Delsarte–Yudin bounds for 109 pure states on ℂP⁶ with the Yukawa repulsion exp(−1.5r)/r

N = 109 pure states of a system with 7 levels act as classical particles. Unit vectors x and y have the distance r = √(1 − |⟨x,y⟩|²). The energy E sums exp(−1.5r)/r over all 5886 pairs, and E₀ is its minimum.

Bounds are rounded outwards (lower ones down, upper ones up). Gaps come from the printed bounds.

Write exp(−1.5r)/r as f(t), with t = |⟨x,y⟩|². The zonal polynomials of ℂP⁶ are P₁ = (7t − 1)/6, P₂ = (36t² − 16t + 1)/21, P₃ = (165t³ − 135t² + 27t − 1)/56, P₄ = (715t⁴ − 880t³ + 330t² − 40t + 1)/126, … By the addition theorem, each structure factor S_k = 1 + (2/109) Σ_pairs P_k(t) is a sum of squares. For h = Σ c_k P_k,
E = 5940.5 c₀ − 54.5 h(1) + Σ_pairs (f − h) + 54.5 Σ_(k≥1) c_k S_k,
so E₀ ≥ 5940.5 c₀ − 54.5 h(1) if h ≤ f and c₁, c₂, … ≥ 0.

Where should h touch f? The uniform moments are ⟨t^j⟩ = 1/7, 1/28, 1/84, … If S₁ to S_m vanished, a particle's 108 partners would have Σ t^j = 109⟨t^j⟩ − 1 = 102/7, 81/28, 25/84, … up to j = m. Rule m, the Gauss or Radau quadrature for these sums, puts w partners at each root t of a polynomial. As f's derivatives are nonnegative, its Hermite interpolant there is an h ≤ f. Each has c_k ≥ 0, and proves E₀ ≥ 54.5 Σ w f. The last column is the rule's own 1 + Σ w P_(m+1)(t), which no real configuration can make negative. All entries are calculated from the unrounded t and w.
m | polynomial | t (w) | f(t) | lower bound | S_(m+1)
1 | 126t − 17 | 0.135 (108) | 0.2664 | 1568.1 | −1.6
2 | t(136t − 27) | 0 (34.6), 0.199 (73.4) | 0.2231, 0.2916 | 1587.40 | 0.82
At m = 3, 720t² + 72t − 29 has a root outside (0, 1). Rule 2 has S₄ = 1.4, S₅ = 0.70, S₆ = 1.1, S₇ = 0.97, S₈ = 1.0, and nothing negative up to k = 14, so by duality those degrees add nothing.

For an explicit h of degree 2, round the nodes to 0, 0.2, 0.2 (doubled where h is tangent). Calculated unrounded and shown to 6 decimals, f's divided differences are
order 0: 0.22313, 0.292272, 0.292272
order 1: 0.345711, 0.427748
order 2: 0.410184
h = 0.22313 + 0.345711t + 0.410184t(t − 0.2)
= 0.22313 + 0.263674t + 0.410184t²
= 0.275447 + 0.382267 P₁ + 0.239274 P₂.
Here f − h = t(t − 0.2)² f⁽³⁾(ξ)/6 ≥ 0, h(1) = 0.89699 and E₀ ≥ 1587.4.

The best of 162 numerical descents has, numerically, 109 inequivalent sites, with t from 1×10⁻⁵ to 0.309. Its verified energy gives 1587.40 ≤ E₀ ≤ 1588.85. Random positions average 1634.95, so the correlation energy (the amount that the upper bound saves) is 46.10. Relative to the correlation energy, the gap is 45% at degree 1 and 3.1% at 2.

Of the remaining gap of 1.45, Σ (f − h) supplies 97.0% (all shares are uncertified, and from unrounded values). Here the trial's pairs are assigned to the relaxed optimum's nearest shell in t:
r | partners, relaxed | partners, trial | share of gap
0.895 | 73.4 | 64.88 | 52.3%
1.000 | 34.6 | 43.12 | 44.7%
The S_k supply 3.0%. Forbidding P_k at degree 2 adds the last column to the relative gap. A 0 means zero within the solvers' tolerance.
k | c_k | relaxed S_k | trial S_k | share of gap | loss
1 | 0.382 | 0 | 2.0×10⁻⁵ | under 0.1% | 594%
2 | 0.238 | 0 | 0.0033 | 3.0% | 42%

No slack term can exceed the gap, so a ground state has every r ≥ 0.28 (by interval bounds on the last f − h; the trial's least is 0.831) and S₁ ≤ 1.45/(54.5c₁) ≤ 0.070.